11 + 10 unequal charges on the sphere S² with the Coulomb repulsion 1/r

21 classical particles lie on the unit sphere in ℝ³: 11 of kind A with charge q = 1 and 10 of kind B with charge q = 3. A pair at chord distance r has the energy qq′ times 1/r. Enclose the lowest total energy E₀.

Bounds are rounded outwards (lower ones down, upper ones up). Unless stated otherwise, gaps come from the printed bounds, and shares of the gap are rounded so that they add up.

With t = x·y = 1 − r²/2, two unit charges have f(t) = 1/(2 − 2t)^(1/2). The zonal polynomials of S² are P₁ = t, P₂ = (3t² − 1)/2, P₃ = (5t³ − 3t)/2, P₄ = (35t⁴ − 30t² + 3)/8, … By the addition theorem, Σ_ij z_i z_j P_k(t_ij) ≥ 0 for any weights z.

First take z = q. Then any h = Σ c_k P_k ≤ f with c₁, c₂, … ≥ 0 gives E₀ ≥ [1681c₀ − 101h(1)]/2, as Σq = 41 and Σq² = 101. That is the Delsarte–Yudin problem for M = 1681/101 ≈ 16.644 equal particles. If their low multipoles vanished, a particle's partners would have Σ t^j = M⟨t^j⟩ − 1, with the uniform average ⟨t^j⟩, that is −1, 4.5479, −1, 2.3287, −1, 1.3777, … The best h of degree m touches f at the nodes t of their Gauss or Radau rule, with weights w, and proves 50.5 Σ w f. The table uses the unrounded t and w.
m | t (w) | f(t) | lower bound
1 | −0.064 (15.64) | 0.6855 | 541.5
2 | −1 (3.86), 0.242 (11.79) | 0.5000, 0.8123 | 580.9
3 | −0.615 (7.6), 0.457 (8.04) | 0.5565, 0.9591 | 603.1
4 | −1 (1.64), −0.368 (7.65), 0.543 (6.36) | 0.5000, 0.6045, 1.046 | 610.67
5 | −0.817 (3.78), −0.163 (6.51), 0.588 (5.36) | 0.5246, 0.6556, 1.102 | 613.58
6 | −1 (0.41), −0.764 (3.73), −0.137 (6.24), 0.592 (5.26) | 0.5000, 0.5323, 0.6631, 1.107 | 613.75

A single h touches f at the same t for all pairs, whatever their charges. Instead give pairs of the kinds a and b their own h_ab = c_ab + Σ G_k[a, b] P_k ≤ f. If the matrices G_k are positive semidefinite, each multipole term T_k = ½ Σ_ij q_i q_j G_k[a_i, a_j] P_k(t_ij) is nonnegative, and E is a constant plus Σ_pairs qq′(f − h_ab) + Σ T_k. A certificate of degree 4, checked in interval arithmetic, is
h_AA = 0.85244 + 0.626 P₁ + 0.4104 P₂ + 0.2524 P₃ + 0.1155 P₄
h_AB = 0.84745 + 0.58 P₁ + 0.349 P₂ + 0.181 P₃ + 0.0645 P₄
h_BB = 0.83589 + 0.5374 P₁ + 0.2968 P₂ + 0.1314 P₃ + 0.0361 P₄
The G_k pass an exact positivity test, with determinants 1.2×10⁻⁵, 5.7×10⁻⁶, 0.00040, 9.3×10⁻⁶. The constant is qq′c_ab for each pair, less ½q² Σ_k G_k[a, a] for each particle:
E₀ ≥ 55 × 0.85244 + 330 × 0.84745 + 405 × 0.83589 − 5.5 × 1.4043 − 45 × 1.0017 = 612.278.

Semidefinite programs give the best certificates. The middle columns are the dual optimum's nearest shell with at least 0.05 partners, as t (partners), and are uncertified.
degree | A around A | A around B | B around B | lower bound | seconds
1 | 0.011 (10) | −0.04 (11) | −0.094 (9) | 541.7 | 0.08
2 | 0.347 (8.34) | 0.276 (7.94) | 0.198 (6.94) | 581.3 | 0.1
4 | 0.694 (5.34) | 0.589 (3.68) | 0.468 (4.21) | 612.31 | 0.2
6 | 0.805 (2.6) | 0.66 (3.27) | 0.488 (3.63) | 617.097 | 0.2
8 | 0.814 (1.19) | 0.678 (3.86) | 0.489 (3) | 617.579 | 0.3
13 | 0.806 (0.87) | 0.682 (4.02) | 0.514 (2.41) | 617.813 | 0.8
22 | 0.806 (0.88) | 0.682 (4.01) | 0.515 (2.41) | 617.815 | 1.4

The best of 800 numerical descents (point group Cs) has its nearest pairs in these ranges (up to four in a row).
pairs | t (partners) | energy of all such pairs
A around A | 0.83 to 0.75 (2), 0.43 to 0.24 (2.36), 0.04 to −0.08 (2.18), −0.23 (0.36) | 47.9143
A around B | 0.71 to 0.63 (3.1), 0.3 to 0.09 (1.5), 0.03 to −0.1 (1.2), −0.19 to −0.34 (2) | 267.6110
B around B | 0.55 to 0.44 (3), 0.12 to 0.08 (0.6), 0.003 to −0.04 (1.6), −0.32 (0.4) | 302.5271
So 617.815 ≤ E₀ ≤ 618.053. Relative to the correlation energy (the 171.9 saved over random positions), the gap is 2.5% with a single h of degree 6, and with matrices 44% at degree 1, 21% at 2, 3.3% at 4, 0.56% at 6, 0.28% at 8, 0.14% at 13 and 0.14% at 22.

From unrounded values, the last gap comes from T₁ (19%), f − h on AB pairs (18%), f − h on BB pairs (12%), T₆ (10%) and other terms, each no larger (41% in all). In the degree-22 certificate, the top eigenvectors of G₁, G₂, …, times the charges, weight a B 2.67, 2.35, 1.96, 1.5, 0.98, 0.4, −0.25, −0.98 times as much as an A, against the charge ratio 3.